CH₃ torsion in acetyl isocyanate: the A–E splitting

The CH₃ group of acetyl isocyanate (SMILES CC(=O)N=C=O), with the dihedral O–C–N–C near 0°, turns about its C–C bond. In cm⁻¹, on 2π-periodic functions,

H = −5.46 d²/dφ² + V, V = 332(1 − cos 3φ)/2 − 5(1 − cos 6φ)/2.

V was fitted to MP2/def2-TZVP energies along a relaxed scan, and F = 5.46 comes from the reduced moment of inertia; the rounded numbers define H.

H mixes the waves exp(imφ) only within a class of m modulo 3. Let E_A and E_E be the lowest levels for m ≡ 0 and m ≡ 1, and bound δ = E_E − E_A. All claims are about this model, not about experiment.

Bounds, including derived ones, are rounded outwards (lower ones down, upper ones up). Widths, ratios and the difference of two Ritz values come from the printed numbers.

With c = cos 3φ, V = 161 − 166c + 5c² ≥ 0. The positive function exp(bc) has local energy Hψ/ψ = V + 49.14(bc − b²(1 − c²)). At b = 1.14 that is 97.13766 − 109.9804c + 68.86234c², least at c = 0.799, so by Barta's inequality both levels are at least 53.22.

In plane waves the diagonal is 5.46m² + 163.5, and m is coupled to m ± 3 by −83 and to m ± 6 by 1.25. For E_E keep the 3 waves m = −2, 1, 4, whose diagonal entries are 185.34, 168.96, 250.86. The lowest eigenvector of this block is about (0.549, 0.760, 0.347), and gives E_E ≤ 71.2.

Since V ≥ 0 and E_E ≤ 71.2, on the omitted waves H − E_E is at least the diagonal matrix 5.46m² − 71.2, which is 65.3 at m = −5, 196.34 at m = 7, 278.24 at m = −8 and 474.8 at m = 10, and larger beyond. Eliminating them (a Schur complement) therefore takes at most Σₘ H_am H_mb/(5.46m² − 71.2) from the block, as a matrix in a and b. The corners lose 83²/65.3 + 1.25²/278.24 = 105.50 at m = −2 and 83²/196.34 + 1.25²/474.8 = 35.090 at m = 4; the off-diagonal entries beside them lose −1.59 and −0.528, and the diagonal loses 0.0319 at m = 1. With 21.5 subtracted from its diagonal, the lowered block has the positive pivots 58.34, 33.82, 1.5. So E_E ≥ 21.5.

Keeping more waves of least |m| in each class gives:

waves | E_A | E_E | δ | width/final δ | time
1 | ≤ 163.5 | ≤ 169.0 | no bound | – | 1 ms
3 | [45.4, 68.7] | [21.5, 71.2] | [−48, 26] | 2600 | 9 ms
5 | [59.00, 59.54] | [58.8, 59.9] | [−0.8, 0.9] | 59 | 10 ms
7 | [59.1623, 59.1678] | [59.188, 59.204] | [0.020, 0.042] | 0.77 | 30 ms
9 | [59.163358, 59.163379] | [59.192035, 59.192110] | [0.028656, 0.028752] | 0.0033 | 50 ms
11 | [59.16336080, 59.16336084] | [59.19204604, 59.19204619] | [0.02868520, 0.02868539] | 6.6×10⁻⁶ | 70 ms

With 1 wave the omitted floor, 49.14 at |m| = 3, is not above the rounded upper bound 163.5, so E_A has no Schur bound. Barta's bound misses E_A by 5.9, or 210 times δ, and the Schur bound overtakes it with 5 waves. The two levels' brackets separate with 7 waves. The difference of two Ritz values is no bound: with 5 waves it is 0.36. For acetyl isocyanate the splitting is 859.96 to 859.97 MHz, 0.00525 of the free rotor's value 5.46 cm⁻¹.

Changing one thing at a time:

change | waves | E_A | δ | lower end/0.02868520
CD₃ (F = 2.86) | 15 | [43.417, 43.418] | [0.0004916, 0.0004917] | 0.0171
CT₃ (F = 1.98) | 17 | [36.331, 36.332] | [2.566×10⁻⁵, 2.567×10⁻⁵] | 0.000895
cos 6φ term dropped | 11 | [60.599, 60.600] | [0.0273874, 0.0273881] | 0.955
coefficient 332 lowered to 280 | 11 | [53.823, 53.824] | [0.05842, 0.05843] | 2.04
coefficient 332 raised to 380 | 11 | [63.713, 63.714] | [0.01545, 0.01546] | 0.539

Without the term in cos 6φ H is Mathieu's operator with q = 332/49.14 ≈ 6.75621. The deep-well formula 294.84·√(2/π)·q^(3/4)·exp(−4√q) gives 0.03009, which is 1.10 times the certified 0.0273874.

Gaps and ratios use the printed bounds unless stated. Intermediate decimals and uncertified values are each rounded from full precision. The final splitting is the row with 11 waves.